Bound states of a network with six attractive vertices and four leads

The wires are AB, BC, BE, CD, DF, EF, EG, GH of length 1. Half-infinite leads start at A, B (two of them) and H. A continuous ψ has the energy ∫ψ′² + Σαψ(vertex)², with α = −1 at A, C, D, E, G and H; α = 0 at B; α = 2 at F. Count the levels λ = −κ² below the continuum, and bound them.

Bounds on λ and κ are rounded outwards (lower ones down, upper ones up), and for the supersolution κ coth κℓ is rounded down and κ/sinh κℓ up. Percentages and factors come from the printed bounds, and are rounded up.

For given vertex values, named after the vertices, the least energy is approached with ψ linear on the wires and nearly constant on the leads:

3B² + C² + D² + 2E² + 4F² + G² − 2AB − 2BC − 2BE − 2CD − 2DF − 2EF − 2EG − 2GH
= (C − B − D)² + 4(F − D/4 − E/4)² − (1/4)(D + 4B + E)² + 6(B − A/6)² − (1/6)A² + 2(E − G/2)² + (1/2)(G − 2H)² − 2H².

With three negative squares, there are exactly three negative levels.

Cutting every wire at its midpoint lowers all levels, and forcing ψ = 0 at a vertex's neighbours raises the lowest. Either way, each attractive vertex is left at the centre of a star, whose κ solves one equation.

vertex | cut star | pinned star
A, H | κ[1 + tanh(κ/2)] = 1, κ ≤ 0.739 | unbound: Σ1/ℓ = 1 ≥ 1
C, D, G | κ[2 tanh(κ/2)] = 1, κ ≤ 1.044 | unbound: Σ1/ℓ = 2 ≥ 1
E | κ[3 tanh(κ/2)] = 1, κ ≤ 0.84 | unbound: Σ1/ℓ = 3 ≥ 1

So λ₁ ≥ −1.09. No pinned star binds, though the network does.

For given vertex values, the least energy plus κ²∫ψ² is a quadratic form. Its matrix Q has the diagonal α + κ×(leads) + Σκ coth κℓ and the off-diagonals −κ/sinh κℓ. At κ = 0.75, (κ coth κℓ, κ/sinh κℓ) is (1.180, 0.913) for ℓ = 1. Rounded down and applied to (24, 24, 48, 47, 58, 22, 115, 113), Q gives

A: 0.930×24 − 0.913×24 = 0.408
B: 5.040×24 − 0.913×(24 + 48 + 58) = 2.27
C: 1.360×48 − 0.913×(24 + 47) = 0.457
D: 1.360×47 − 0.913×(48 + 22) = 0.01
E: 2.540×58 − 0.913×(24 + 22 + 115) = 0.327
F: 4.360×22 − 0.913×(47 + 58) = 0.055
G: 1.360×115 − 0.913×(58 + 113) = 0.277
H: 0.930×113 − 0.913×115 = 0.095

Such a positive vector with no negative row (a supersolution) makes Q positive semidefinite, so λ₁ ≥ −0.5625. In general Q has one negative pivot for each level below −κ². Take the pivots from A to H.

At κ = 0.746 they are 0.925, 4.13, 1.16, 0.637, 2.26, 2.47, 0.903, 0.0021, and at 0.745 the negative one is H's −0.0021, so −0.5566 ≤ λ₁ ≤ −0.5550.
At κ = 0.57 they are 0.676, 3.13, 0.925, 0.241, 1.58, −2.32, 1.33, 0.00030, and at 0.569 the negative ones are F's −2.4 and H's −0.0091, so −0.3249 ≤ λ₂ ≤ −0.3237.
At κ = 0.141 they are 0.148, −3.43, 1.30, 0.251, 2.05, 0.047, 0.461, −2.01, and at 0.14 the negative ones are B's −3.5, F's −0.00074 and H's −0.059, so −0.01989 ≤ λ₃ ≤ −0.01960.

Against those upper bounds, κ² of the deepest cut stars overstates the binding energies by at most 97%, a factor of 3.4 and a factor of 56, and the supersolution, with κ set just above the numerical ground state's, overstates the first by at most 1.4%.

With R the inverse of the zero-energy form's matrix, changing one α by −1/Rᵥᵥ makes that form singular, and a level passes through zero.

vertex | α | Rᵥᵥ | the count becomes
A | −1 | −6 | 2 for α ≥ −5/6 ≈ −0.833
B | 0 | 0 | 3 for every α
C | −1 | −5/2 | 2 for α ≥ −3/5
D | −1 | −7/2 | 2 for α ≥ −5/7 ≈ −0.714
E | −1 | 1/2 | 4 for α < −3
F | 2 | 0 | 3 for every α
G | −1 | 0 | 3 for every α
H | −1 | −1/2 | 2 for α ≥ 1